Three-photon Rabi model: can a converged truncation be trusted?

A doublet (σz = ±1, σ₊ = σ₋† = |↑⟩⟨↓|) couples to an untruncated oscillator a. In units of a's quantum,
H = a†a + σz + 0.02(a³ + a†³)(σ₊ + σ₋).
Among the states that H connects to |0,↓⟩ (no quanta), the lowest level seems to settle when a few are kept. Is that plateau the sector's ground energy?

Bounds are rounded outwards (lower ones down, upper ones up).

a³σ₊ annihilates |0,↓⟩, and a†³σ₊ and a†³σ₋ alternately generate |0,↓⟩, |3,↑⟩, |6,↓⟩, |9,↑⟩, |12,↓⟩, …. In this chain d(n) = ⟨n|H|n⟩ and β(n) = ⟨n−1|H|n⟩², counting sites from 0.
|6j,↓⟩: d(2j) = 6j − 1, β(2j) = 0.0004(6j)(6j−1)(6j−2).
|6j+3,↑⟩: d(2j+1) = (6j+3) + 1 = 6j + 4, β(2j+1) = 0.0004(6j+3)(6j+2)(6j+1).
Thus d = −1, 4, 5, 10, 11, 16, 17, 22, … and β = 0, 0.0024, 0.048, 0.2016, 0.528, 1.092, 1.9584, 3.192, ….

Cut after sites 1, 2, 3, 4, 6 and 8, the chain gives the upper bounds −1.00047995, −1.00048072, −1.00048072, −1.00048072, −1.00048072 and −1.00048072.

Further along, a flat wave of alternating sign has about this energy:
n | (d(n) + d(n+1))/2 | β(n+1) | β(n+2) | mean d minus both √β
4 | 13.5 | 1.092 | 1.9584 | 11.1
20 | 61.5 | 95.3064 | 109.824 | 41.3
100 | 301.5 | 11017.3224 | 11348.928 | 90.0
400 | 1201.5 | 694661.2824 | 699875.568 | −469
2000 | 6001.5 | 86486426.4024 | 86616177.648 | −12605

Far out, d grows as 6j and √β as √0.0864·j^(3/2). Put the amplitudes 1, −1, … on the 2 sites from n = 2j, which have one link between them. The energy is (Σd − 2Σ√β)/2:
j | Σd | Σ√β ≥ | energy ≤
50 | 603 | 104.96 | 196.6
250 | 3003 | 1164.21 | 337.3
500 | 6003 | 3289.62 | −288.1
1000 | 12003 | 9299.8 | −3298.3
5000 | 60003 | 103933.44 | −73931.9
Its leading term is (0 − 2·√0.0864/2)j^(3/2) ≈ −0.294j^(3/2), which tends to −∞. So H has no lower bound in this sector, and −1.00048072 is not a ground-state energy.

Longer cuts give −1.00048072 after site 180, −149.85 after site 300 and −1186 after site 600.